Antiferromagnetic spin-1 bosons on the chain of linked triangles at filling 1

Each site of the infinite chain of linked triangles (each triangle has a base AA and a tip B, and a link joins each base to the next) holds any number of spin-1 bosons, with Cartesian components a, b, c, total number n and total spin S. An A site (2/3 of all) has 1 tip bond, 1 base bond and 1 link bond, and a B site has 2 tip bonds.
H = −Σ_tip K_ij − Σ_base K_ij − ¼ Σ_link K_ij + Σ u_i, with K_ij = a_i†a_j + b_i†b_j + c_i†c_j + h.c. and u = ¾n(n − 1) + (3/8)(S² − 2n).
Bound e, the lowest energy per site at mean density ⟨n⟩ = 1.

Bounds and percentage ranges are rounded outwards (lower ends down, upper ends up). Gaps and other percentages come from the printed numbers.

Anderson's bound writes H as a sum of overlapping cluster Hamiltonians h, each at least its lowest level. A chemical potential handles the density: replacing u by v = u + n shifts e by 1. Each h conserves N = Σ n, so small N can be diagonalized (levels at or near the minimum are rounded down, to certified floors). For the tail of large N, h is bounded by a sum of one-site floors, since ±K_ij ≤ n_i + n_j, and S² ≥ 0 gives u ≥ −(3/2)n + ¾n².
A tip bond, from A to B, has h = −K₁₂ + (4/9)v₁ + ½v₂. For N = 0…5 the lowest levels are 0, −0.528, −1.0564, −0.973, −0.896, −0.132. For whole n the floor is (1/3)n² − (11/9)n ≥ 0.7n − 83/30 on A and 0.375n² − 1.25n ≥ 0.7n − 2.475 on B, so h ≥ 0.7N − 629/120, which is at least −1.0417 from N = 6 on.
A base bond has h = −K₁₂ + (4/9)(v₁ + v₂). For N = 0…6 the lowest levels are 0, −0.556, −1.1112, −1.084, −1.063, −0.395, 0.267. For whole n the floor is (1/3)n² − (11/9)n ≥ n − 11/3 on each end, so h ≥ N − 22/3, which is at least −0.3334 from N = 7 on.
A link bond has 1/4 times the h of a base bond.
So e ≥ −1 + 2/3 × (−1.0564) + 1/3 × (−1.1112) + 1/3 × (−0.2778) ≥ −2.168.

Trial states bound e from above. The best Gutzwiller product of one-site states that was found has probabilities P(0), P(1), … ≈ 0.287, 0.449, 0.218, 0.042, 0.004, <0.001, … with a condensate amplitude of 0.98 on A, and 0.322, 0.451, 0.192, 0.032, 0.003, <0.001, … with a condensate amplitude of 0.94 on B. From its unrounded amplitudes, on-site energy 0.372 and hopping −2.017 give e ≤ −1.645. Products of clusters of 2 sites, holding 1/2 of the tip bonds and 1/2 of the link bonds, give −1.664. Matrix-product states of bond dimension 2, 4 and 8 give −1.710, −1.785 and −1.810.

In the table, a cluster's bonds first have equal weights within a class, each with its share of its ends. Then each u, n and bond gets its own weight. The chemical potential is optimized for every entry. Sectors up to the listed N (lower for a row's smaller clusters) are certified one by one, on symmetric states, which hold the lowest level by Perron–Frobenius. Gaps from the reweighted bounds to −1.810 are relative to T = 2.04, the size of the hopping energy in the matrix-product state.
clusters | sites | N ≤ | states in the largest sector | e ≥ (equal) | e ≥ (reweighted) | gap | seconds
bonds | 2, 2, 2 | 11 | 4368 | −2.168 | −2.167 | 18% | 0.8
pairs of adjacent bonds of one class + base bonds + link bonds | 3, 2, 2 | 11 | 38232 | −2.009 | −1.979 | 8.3% | 4
triangles + link bonds | 3, 2 | 11 | 38232 | −1.926 | −1.913 | 5.0% | 4

Once averaged over the lattice's symmetries, a state has the same ⟨n⟩, ⟨u⟩ and ⟨K⟩ throughout each class, and reweighting exploits that. The optimum of the equally weighted triangles + link bonds has these uncertified averages:
part | averages | its best share of the class's u or K
α: 2 A sites of degree 2 | ⟨n⟩ = 1.03, ⟨u⟩ = 0.22 | 1.00
β: 1 B site of degree 2 | ⟨n⟩ = 0.94, ⟨u⟩ = 0.17 | 1.00
2 tip bonds α–β | ⟨K⟩ = 1.91 | 1.00
1 base bond α–α | ⟨K⟩ = 2.01 | 1.00
γ: 2 A sites of degree 1 | ⟨n⟩ = 1.00, ⟨u⟩ = 0.00 | <0.01
1 link bond γ–γ | ⟨K⟩ = 2.00 | 1.00
After reweighting, ⟨u⟩ = 0.06 to 0.21 on A sites, ⟨u⟩ = 0.16 on B sites, ⟨K⟩ = 1.89 on tip bonds, ⟨K⟩ = 2.00 on base bonds and ⟨K⟩ = 2.08 on link bonds. Leaving the weights of n or of u unoptimized gives −1.921 or −1.925. With all weights free, also making equivalent sites agree on every P(n) up to n = 4 adds nothing visible. Thus −1.913 ≤ e ≤ −1.810, and the Gutzwiller bound is too high by 8.0% to 14% of T.

With the hopping scaled by s, using reweighted bonds:
s | e ≥ | Gutzwiller e ≤
1/4 | −0.542 | −0.283
1/2 | −1.084 | −0.683
3/4 | −1.626 | −1.149
5/4 | −2.709 | −2.155
3/2 | −3.251 | −2.674
2 | −4.334 | −3.727
As e is concave in s, the true hopping energy at s = 1 is at least (−4.334 + 1.81)/1 = −2.524 and at most (−1.81 + 0.542)/0.75 < −1.690.